Pairing of 16 active spin-½ fermions in momentum shells of a periodic square: quasi-spin bounds

Above five frozen levels, the model keeps six levels at ε = 0, 1, 2, 5, 8, 9 (in model units), with room for Ω = 4, 4, 8, 8, 4, 8 time-reversed pairs. All 16 spin-½ fermions are paired (seniority 0). With p_j pairs in level j, and S₊ = Σ S_j₊ creating a pair in any state,
H = 2 p₂ + 4 p₃ + 10 p₄ + 16 p₅ + 18 p₆ − G S₊S₋, G = 0.4.
Bound the lowest energy E in this sector.

Bounds are rounded outwards (lower ones down, upper ones up), and the terms that go into them to the safe side. Gaps come from the printed numbers, unless stated otherwise.

The levels are quasi-spins 2, 2, 4, 4, 2, 4, with S_j₊S_j₋ = p_j(Ω_j − p_j + 1). The Fermi sea p = (4, 4, 0, 0, 0, 0) gives E ≤ 8 − 0.4·(4·1 + 4·1) = 4.8. The total quasi-spin is ≤ 18, so its Casimir gives S₊S₋ ≤ 8·29 = 232 and E ≥ 8 − 0.4·232 = −84.8. The state φ that attains 232 fills each level to 2/9, and has energy (2/9)·328 − 92.8 ≤ −19.9.

Schur complement. The state φ draws 8 of 36 places without replacement, so its energy variance is (8·28/35)·[4560/36 − (328/36)²] ≤ 279.39. Orthogonal to φ the quasi-spin is ≤ 17, so S₊S₋ ≤ 7·28 and H ≥ 8 − 0.4·196 = −70.4. With φ's energy rounded down, the lower root of (−19.92 − E)(−70.4 − E) = 279.39 gives E ≥ −75.5.

Cauchy–Schwarz. With weights w = 0.163, 0.162, 0.249, 0.189, 0.084, 0.153 of sum 1, S₊S₋ ≤ Σ S_j₊S_j₋/w_j, so H ≥ Σ f_j(p_j) with convex f_j:
f₁ = −(0.4/0.163) p(5 − p), increments −9.8, −4.9, 0, 4.9
f₂ = 2 p − (0.4/0.162) p(5 − p), increments −7.9, −2.9, 2.0, 6.9
f₃ = 4 p − (0.4/0.249) p(9 − p), increments −8.9, −5.6, −2.4, 0.8, 4.0, 7.2, 10.4, 13.6
f₄ = 10 p − (0.4/0.189) p(9 − p), increments −6.9, −2.7, 1.5, 5.8, 10.0, 14.2, 18.5, 22.7
f₅ = 16 p − (0.4/0.084) p(5 − p), increments −3.0, 6.5, 16.0, 25.5
f₆ = 18 p − (0.4/0.153) p(9 − p), increments −2.9, 2.3, 7.5, 12.8, 18.0, 23.2, 28.5, 33.7
The 8 smallest increments end at −2.9 (next: −2.9) and give p = (2, 2, 2, 1, 1, 0), so E ≥ −14.73 − 10.82 − 14.49 − 6.94 − 3.05 + 0 ≥ −50.1.

Two-level pieces. Write H as a sum of five pieces, each with one step of the spectrum and a share of G, so that E is at least the sum of their minima. With q pairs above level k, a piece is tridiagonal in q, for two quasi-spins that Perron–Frobenius makes maximal.
k | piece | quasi-spins | q | lowest ≥
1 | 2 q − 0.048 S₊S₋ | 2, 16 | 4 to 8 | 0.98
2 | 2 q − 0.064 S₊S₋ | 4, 14 | 0 to 8 | −4.83
3 | 6 q − 0.172 S₊S₋ | 8, 10 | 0 to 8 | −22.25
4 | 6 q − 0.1 S₊S₋ | 12, 6 | 0 to 8 | −16.21
5 | 2 q − 0.016 S₊S₋ | 14, 4 | 0 to 8 | −2.85
Piece 1 has diagonal (2.24, 2.992, 3.936, 5.072, 6.4) and off-diagonal −0.048·(√560, √972, √1092, √800). Shifted by −0.98, its pivots are 1.26, 0.988, 0.689, 0.442, 1.3 > 0.
Summing all five, E ≥ −45.2.

Barta. No off-diagonal element of H is positive, so E is at least the least local energy Hψ/ψ of any ψ > 0. With the amplitude Π x_j^p_j on each placement of the 8 pairs, Hψ/ψ = Σ 2ε_j p_j − G[8 + (Σ p_j/x_j)(Σ (Ω_j − p_j) x_j)]. For x = 1, 0.837, 0.683, 0.454, 0.34, 0.314, the five lowest of the 1,119 fillings p and the highest are
(0, 0, 0, 8, 0, 0): 80 − 0.4·(8 + 17.6212·16.684) ≥ −40.80
(0, 0, 8, 0, 0, 0): 32 − 0.4·(8 + 11.7131·14.852) ≥ −40.79
(4, 0, 4, 0, 0, 0): 16 − 0.4·(8 + 9.857·13.584) ≥ −40.76
(4, 4, 0, 0, 0, 0): 8 − 0.4·(8 + 8.779·12.968) ≥ −40.74
(4, 1, 3, 0, 0, 0): 14 − 0.4·(8 + 9.588·13.43) ≥ −40.71
(4, 0, 0, 0, 0, 4): 72 − 0.4·(8 + 16.739·15.06) ≥ −32.04
So E ≥ −40.80.

The projected BCS state (S₁₊ + 0.83 S₂₊ + 0.7 S₃₊ + 0.45 S₄₊ + 0.32 S₅₊ + 0.29 S₆₊)⁸|0⟩/8! has a squared norm of about 6351, the t⁸ coefficient of (1 + t)⁴ (1 + 0.6889 t)⁴ (1 + 0.49 t)⁸ (1 + 0.2025 t)⁸ (1 + 0.1024 t)⁴ (1 + 0.0841 t)⁸. It has ⟨p⟩ ≈ 1.93, 1.55, 2.45, 1.21, 0.326, 0.542 and, from unrounded values, Σ 2ε_j⟨p_j⟩ ≤ 39.9203 and ⟨S₊S₋⟩ ≥ 193.9741, so E ≤ 39.9203 − 0.4·193.9741 ≤ −37.669. Barta's least and greatest local energies Hψ/ψ for a converged ψ > 0 (1,119 components, 40 ms) give −37.681 ≤ E ≤ −37.680, with ⟨p⟩ ≈ 1.93, 1.56, 2.46, 1.19, 0.322, 0.539. That upper bound is a gain of 42.48 on the sea, of which this projected state misses 0.026%.

The column G = 0.4 gives the gap from each lower bound above to −37.680, as a share of that gain. The other two use their own gains, and retuned, unrounded bounds.
method | G = 0.1 | G = 0.4 | G = 1.6 | time
Casimir | 1634% | 111% | 20% | <1 ms
Schur | 1685% | 89% | 5.4% | <1 ms
Cauchy–Schwarz | 182% | 29% | 20% | 0.1 s
two-level pieces | 338% | 18% | 0.82% | 80 ms
Barta | 155% | 7.3% | 0.38% | 50 ms